Ising model on the breathing pyrochlore lattice, with J₁, J₂, J₃, J₄ and J₄′

The infinite breathing pyrochlore lattice has sites (0,0,0), (2,2,0), (2,0,2), (0,2,2), repeated with periods (5,5,0), (5,0,5) and (0,5,5), with metric R² = x² + y² + z². Each site has a spin σ = ±1, and H = Σ J σᵢσⱼ, counting each pair once, with couplings labelled by symmetry class.

class | R² | example | pairs per site
1 | 8 | (0,0,0) to (2,2,0) | 3/2
2 | 18 | (−3,−3,0) to (0,0,0) | 3/2
3 | 38 | (0,0,0) to (5,−3,2) | 6
4 | 50 | (0,0,0) to (−5,5,0) | 3
4′ | 50 | (0,0,0) to (5,5,0) | 3

Bound the ground-state energy per site, E₀, for (J₁, J₂, J₃, J₄, J₄′) = (8, −1, 1, −1, 2), (3, −1, −1, 1, 1), (5, 2, −1, 2, −2), (4, 3, 1, −2, 1) and (−3, 3, −1, 3, −2).

With spatial averages C = ⟨σᵢσⱼ⟩, the energy per site is E = (3/2)J₁C₁ + (3/2)J₂C₂ + 6J₃C₃ + 3J₄C₄ + 3J₄′C₄′. An inequality that holds in every state of a small cluster can be averaged over all the cluster's symmetry images. That makes it a linear constraint on these moments in any configuration, periodic or not. Below, a, b, c, … are the values on a cluster's sites, in order, and brackets give the classes of their pairs. Each step adds a constraint that the last optimum violates, and minimizes E again. The steps were picked from a wider search, with the final certificate known.

For (8, −1, 1, −1, 2), E = 12C₁ − (3/2)C₂ + 6C₃ − 3C₄ + 6C₄′. Term by term, E ≥ −57/2 at the moments (C₁, C₂, C₃, C₄, C₄′) = (−1, 1, −1, 1, −1).
On the triangle a (0,0,0), b (5,5,0), c (2,0,2) [ac in class 1; bc in 3; ab in 4′], ⟨(a+b+c)²⟩ = 3 + 2C₁ + 2C₃ + 2C₄′ ≥ 1, as the sum is odd, so L₁ = 1 + C₁ + C₃ + C₄′ ≥ 0. It was −2 at the last optimum; now linear programming gives E ≥ −33/2 at (−1, 1, −1, 1, 1).
On the equilateral triangle a (0,0,0), b (2,2,0), c (2,0,2) [all pairs in class 1], (a+b+c)² ≥ 1 gives L₂ = 1 + 3C₁ ≥ 0. It was −2; now E ≥ −25/2 at (−1/3, 1, −1, 1, 1/3).
On (−3,0,−3), (0,0,0), (−5,5,0) [ab in 2; ac in 3; bc in 4], (a−b+c)² ≥ 1 gives L₃ = 1 − C₂ + C₃ − C₄ ≥ 0. It was −2; now E ≥ −23/2 at (−1/3, 1/3, 1/3, 1, −1).
On (5,−5,0), (0,0,0), (2,0,2) [bc in 1; ac in 3; ab in 4], (b+c−a)² ≥ 1 gives L₄ = 1 + C₁ − C₃ − C₄ ≥ 0. It was −2/3; now E ≥ −21/2 at (−1/3, 1, 1/3, 1/3, −1).
On (5,2,−3), (0,0,0), (5,5,0) [ac in 2; ab in 3; bc in 4′], (b+c−a)² ≥ 1 gives L₅ = 1 − C₂ − C₃ + C₄′ ≥ 0. It was −4/3, but (−1/3, 1/3, 0, 2/3, −2/3) still reaches −21/2.
On a (−3,−3,0), b (0,0,0), c (2,2,0), d (2,0,2), e (0,2,2) [bc, bd, be, cd, ce, de in 1; ab in 2; ad, ae in 3; ac in 4′], ⟨(a+b+c+d+e)²⟩ = 5 + 12C₁ + 2C₂ + 4C₃ + 2C₄′ ≥ 1, so L₆ = 2 + 6C₁ + C₂ + 2C₃ + C₄′ ≥ 0. It was −1/3; now E ≥ −81/8 at (−1/4, 1/4, 0, 3/4, −3/4).
The certificate is E + 81/8 = (129/32)L₁ + (57/32)L₃ + (39/32)L₄ + (27/32)L₅ + (9/8)L₆, in which no term is negative. From above, a search of periodic cells suggests σ = −1 only at (−3,0,−3), (2,5,−3), (−3,−3,0), (0,0,0), (−8,2,0), (−5,5,0), (−8,0,2), (0,2,2), (−3,5,2), (5,7,2), (0,−5,5), (2,−3,5), (−5,0,5), (−3,2,5), (5,2,7), (2,5,7), with periods (10,10,0), (10,0,10), (0,10,10) (32-site cell). Per cell 30 of 48, 18 of 48, 96 of 192, 12 of 96 and 84 of 96 pairs are antiparallel, which matches the optimum, so E₀ = −81/8.
Relative to the ordering energy (a uniformly random configuration’s energy minus this one’s), 81/8, the gap went 181%, 63%, 23%, 14%, 3.7%, 3.7%, 0, and dropping one constraint reopens it to 8.4% (L₁), 23% (L₃), 3.7% (L₄), 3.7% (L₅) or 3.7% (L₆). As C₄ = 3/4 − (11/16)L₁ − (3/16)L₃ − (13/16)L₄ + (7/16)L₅ + (1/4)L₆, any configuration within ε of E₀ has 3/4 − (2/3)ε ≤ C₄ ≤ 3/4 + (14/27)ε.

For (3, −1, −1, 1, 1), E = (9/2)C₁ − (3/2)C₂ − 6C₃ + 3C₄ + 3C₄′. With L₁ to L₆, E ≥ −12 at (−1/3, −1, 1, −1, −1).
On (0,0,0), (2,2,0), (5,−3,2) [ab in 1; ac, bc in 3], (a+b−c)² ≥ 1 gives L₇ = 1 + C₁ − 2C₃ ≥ 0. It was −4/3; now E ≥ −114/13 at (−3/13, −5/13, 5/13, −1, −1).
On (5,−5,0), (0,0,0), (5,0,5) [ab in 4; ac, bc in 4′], (a+b+c)² ≥ 1 gives L₈ = 1 + C₄ + 2C₄′ ≥ 0. It was −2; now E ≥ −15/2 at (−1/3, 2/3, 1/3, −1, 0).
On (0,0,0), (−5,5,0), (−5,0,5) [all pairs in class 4], (a+b+c)² ≥ 1 gives L₉ = 1 + 3C₄ ≥ 0. It was −2; now E ≥ −6 at (−1/3, 1/3, 1/3, −1/3, −1/3).
On a (0,−3,−3), b (0,0,0), c (2,2,0), d (5,−3,2), e (2,0,2) [bc, be, ce in 1; ab, de in 2; ac, ae, bd, cd in 3; ad in 4], ⟨(b+c+e−a−d)²⟩ = 5 + 6C₁ − 4C₂ − 8C₃ + 2C₄ ≥ 1, so L₁₀ = 2 + 3C₁ − 2C₂ − 4C₃ + C₄ ≥ 0. It was −4/3; now E ≥ −5 at (−1/3, −1/3, 1/3, −1/3, −1/3).
The certificate is E + 5 = (1/4)L₂ + (3/2)L₇ + (3/2)L₈ + (1/4)L₉ + (3/4)L₁₀. Take σ = −1 only where 2x + y ≡ 0, 1, 2, 9 mod 10 (8-site cell). Per cell 8 of 12, 8 of 12, 16 of 48, 16 of 24 and 16 of 24 pairs are antiparallel, which matches the optimum, so E₀ = −5.
Relative to the ordering energy, 5, the gap went 140%, 75%, 50%, 20%, 0, and dropping one constraint reopens it to 20% (L₇), 35% (L₈), 10% (L₉) or 20% (L₁₀). Dropping just L₂ costs nothing. For general couplings the multipliers are (2J₁ + J₂ + 4J₃)/4 on L₂, (3J₂ − 6J₃)/2 on L₇, 3J₄′/2 on L₈, (J₂ + 4J₄ − 2J₄′)/4 on L₉ and −3J₂/4 on L₁₀. Varying J₄′ alone, the proof holds for 0 ≤ J₄′ ≤ 3/2.

For (5, 2, −1, 2, −2), E = (15/2)C₁ + 3C₂ − 6C₃ + 6C₄ − 6C₄′. With L₁ to L₁₀, E ≥ −31/2 at (−1/3, −1, 1/3, −1/3, 1).
On the sites of L₈, (a+b−c)² ≥ 1 gives L₁₁ = 1 + C₄ − 2C₄′ ≥ 0. It was −4/3; now E ≥ −23/2 at (−1/3, −1, 1/3, −1/3, 1/3).
On (−3,0,−3), (−3,−3,0), (0,0,0) [all pairs in class 2], (a+b+c)² ≥ 1 gives L₁₂ = 1 + 3C₂ ≥ 0. It was −2; now E ≥ −19/2 at (−1/3, −1/3, 1/3, −1/3, 1/3).
On the sites of L₆, ⟨(b+c+d+e−a)²⟩ = 5 + 12C₁ − 2C₂ − 4C₃ − 2C₄′ ≥ 1, so L₁₃ = 2 + 6C₁ − C₂ − 2C₃ − C₄′ ≥ 0. It was −2/3; now E ≥ −89/10 at (−1/5, −1/3, 2/5, −1/3, 1/3).
On (5,2,−3), (0,0,0), (5,−3,2) [ab, bc in 3; ac in 4], (a−b+c)² ≥ 1 gives L₁₄ = 1 − 2C₃ + C₄ ≥ 0. It was −2/15; now E ≥ −26/3 at (−2/9, −1/3, 1/3, −1/3, 1/3).
On a (5,0,−5), b (0,5,−5), c (0,0,0), d (2,2,0), e (5,5,0) [cd in 1; de in 2; ad, bd in 3; ab, ac, bc in 4; ae, be, ce in 4′], ⟨(a+b+c−d−e)²⟩ = 5 − 2C₁ + 2C₂ − 4C₃ + 6C₄ − 6C₄′ ≥ 1, so L₁₅ = 2 − C₁ + C₂ − 2C₃ + 3C₄ − 3C₄′ ≥ 0. It was −7/9; now E ≥ −15/2 at (−1/3, −1/3, 0, −1/3, 1/3).
The certificate is E + 15/2 = (1/2)L₉ + L₁₂ + (3/2)L₁₃ + (3/2)L₁₅. Take σ = −1 only at (0,−3,−3), (2,5,−3), (0,0,0), (−8,2,0), (5,5,0), (−3,7,0), (−8,0,2), (0,2,2), with periods (5,0,5), (5,10,−5), (−5,10,5) (16-site cell). Per cell 16 of 24, 16 of 24, 48 of 96, 32 of 48 and 16 of 48 pairs are antiparallel, which matches the optimum, so E₀ = −15/2.
Relative to the ordering energy, 15/2, the gap went 107%, 53%, 27%, 19%, 16%, 0, and dropping one constraint reopens it to 5.3% (L₉), 18% (L₁₂), 8.9% (L₁₃) or 16% (L₁₅). The simpler choice of σ = −1 only where 2x + y ≡ 0, 1, 2, 9 mod 10 (8-site cell) has moments (−1/3, −1/3, 1/3, −1/3, −1/3), so the certificate's nonzero term is L₁₅ = 4/3, and it lies (3/2)·(4/3) = 2 above the lower bound.

For (4, 3, 1, −2, 1), E = 6C₁ + (9/2)C₂ + 6C₃ − 6C₄ + 3C₄′. With L₁ to L₁₅, E ≥ −117/10 at (−1/15, −1/3, −1/3, 1, −3/5).
On the sites of L₅, (a+b+c)² ≥ 1 gives L₁₆ = 1 + C₂ + C₃ + C₄′ ≥ 0. It was −4/15; now E ≥ −67/6 at (−1/9, −1/3, −1/3, 1, −1/3).
On a (0,−3,−3), b (−3,0,−3), c (−3,−3,0), d (0,0,0), e (2,2,0), f (2,0,2), g (0,2,2) [de, df, dg, ef, eg, fg in 1; ab, ac, ad, bc, bd, cd in 2; ae, af, be, bg, cf, cg in 3; ag, bf, ce in 4′], ⟨(a+b+c+d+e+f+g)²⟩ = 7 + 12C₁ + 12C₂ + 12C₃ + 6C₄′ ≥ 1, so L₁₇ = 1 + 2C₁ + 2C₂ + 2C₃ + C₄′ ≥ 0. It was −8/9; now E ≥ −9 at (0, 0, 0, 1, −1).
The certificate is E + 9 = L₃ + (1/2)L₄ + (11/4)L₁₇ + (9/2)(1 − C₄) + (1/4)(1 + C₄′). Take σ = −1 only at (0,0,0), (2,2,0), (−5,5,0), (−3,7,0), (2,0,2), (0,2,2), (7,5,2), (5,7,2), (0,−5,5), (−5,0,5), (7,2,5), (2,7,5), (0,−3,7), (−3,0,7), (5,2,7), (2,5,7), with periods (10,10,0), (10,0,10), (0,10,10) (32-site cell). Per cell 24 of 48, 24 of 48, 96 of 192, 0 of 96 and 96 of 96 pairs are antiparallel, which matches the optimum, so E₀ = −9.
Relative to the ordering energy, 9, the gap went 30%, 24%, 0, and dropping one constraint reopens it to 9.3% (L₃), 1.3% (L₄) or 24% (L₁₇). For general couplings the multipliers are (J₁ − 2J₂ + 4J₃)/2 on L₃, (2J₁ − J₂ − 4J₃)/2 on L₄, (J₁ + J₂ + 4J₃)/4 on L₁₇, (3J₂ − 3J₁ − 6J₄)/2 on (1 − C₄) and (12J₄′ − J₁ − J₂ − 4J₃)/4 on (1 + C₄′). Varying J₃ alone, the proof holds for 1/2 ≤ J₃ ≤ 5/4. Above 5/4 the structure is beaten by σ = −1 only where y ≡ 2 mod 5 (4-site cell), with moments (−1/3, −1/3, −1/3, 1, 1).

For (−3, 3, −1, 3, −2), E = −(9/2)C₁ + (9/2)C₂ − 6C₃ + 9C₄ − 6C₄′. With L₁ to L₁₇, E ≥ −9 at (1, −1/3, 1/3, −1/3, −1/3).
On (−3,−3,0), (0,0,0), (2,0,2) [bc in 1; ab in 2; ac in 3], (a+b−c)² ≥ 1 gives L₁₈ = 1 − C₁ + C₂ − C₃ ≥ 0. It was −2/3; now E ≥ −23/3 at (1, −1/3, −1/3, −1/3, 1/9).
On a (0,0,0), b (2,2,0), c (5,5,0), d (5,0,5), e (0,5,5) [ab in 1; bc in 2; bd, be in 3; cd, ce, de in 4; ac, ad, ae in 4′], ⟨(b+c+d+e−a)²⟩ = 5 − 2C₁ + 2C₂ + 4C₃ + 6C₄ − 6C₄′ ≥ 1, so L₁₉ = 2 − C₁ + C₂ + 2C₃ + 3C₄ − 3C₄′ ≥ 0. It was −4/3; now E ≥ −15/2 at (1, 0, 0, −1/3, 0).
On a (0,0,0), b (−5,5,0), c (0,2,2), d (−3,5,2), e (−5,0,5) [ac, bd in 1; cd in 2; ad, bc, ce, de in 3; ab, ae, be in 4], ⟨(a+b−c−d+e)²⟩ = 5 − 4C₁ + 2C₂ − 8C₃ + 6C₄ ≥ 1, so L₂₀ = 2 − 2C₁ + C₂ − 4C₃ + 3C₄ ≥ 0. It was −1; now E ≥ −41/6 at (2/3, −1/3, 0, −1/9, 2/9).
On a (0,−3,−3), b (−3,0,−3), c (−5,2,−3), d (−3,−3,0), e (0,0,0), f (−5,−3,2), g (0,2,2) [bc, df, eg in 1; ab, ad, ae, bd, be, de in 2; bf, bg, cd, ce, dg, ef in 3; cf, cg, fg in 4; ac, af, ag in 4′], ⟨(a+b−c+d+e−f−g)²⟩ = 7 − 6C₁ + 12C₂ − 12C₃ + 6C₄ − 6C₄′ ≥ 1, so L₂₁ = 1 − C₁ + 2C₂ − 2C₃ + C₄ − C₄′ ≥ 0. It was −2/3; now E ≥ −25/4 at (1/2, 0, 0, −1/3, 1/6).
The certificate is E + 25/4 = (1/16)L₉ + (15/16)L₁₅ + (3/4)L₁₉ + (15/16)L₂₀ + (15/16)L₂₁. Take σ = −1 only at (0,−3,−3), (−3,0,−3), (−3,−3,0), (0,0,0), (2,2,0), (−5,5,0), (5,−3,2), (2,0,2), (0,2,2), (−3,5,2), (5,0,5), (7,2,5), (0,5,5), (2,7,5), (5,2,7), (2,5,7), with periods (10,10,0), (10,0,10), (0,10,10) (32-site cell). Per cell 6 of 48, 18 of 48, 96 of 192, 60 of 96 and 36 of 96 pairs are antiparallel, and the moments are (3/4, 1/4, 0, −1/4, 1/4), so −25/4 ≤ E₀ ≤ −6. The gap, (1/16)·(1/4) + (15/16)·(1/4) = 1/4, comes from L₉ = 1/4 and L₂₁ = 1/4. The search did not close it.
Relative to the ordering energy, 6, the gap went 50%, 28%, 25%, 14%, 4.2%, and dropping one constraint widens it to 5.3% (L₉), 11% (L₁₅), 17% (L₁₉), 17% (L₂₀) or 14% (L₂₁). The simpler choice of σ = −1 only at (2,5,−3), (−3,−3,0), (0,0,0), (2,2,0), (5,5,0), (2,0,2), (0,2,2), with periods (5,0,5), (5,10,−5), (−5,10,5) (16-site cell) has moments (3/4, 1/4, 0, −1/6, 1/4), so the certificate's nonzero terms are L₉ = 1/2, L₁₅ = 1/4, L₁₉ = 1/4, L₂₀ = 1/4 and L₂₁ = 1/3, and it lies (1/16)·(1/2) + (15/16)·(1/4) + (3/4)·(1/4) + (15/16)·(1/4) + (15/16)·(1/3) = 1 above the lower bound.

The searches whose results were kept took 1 s.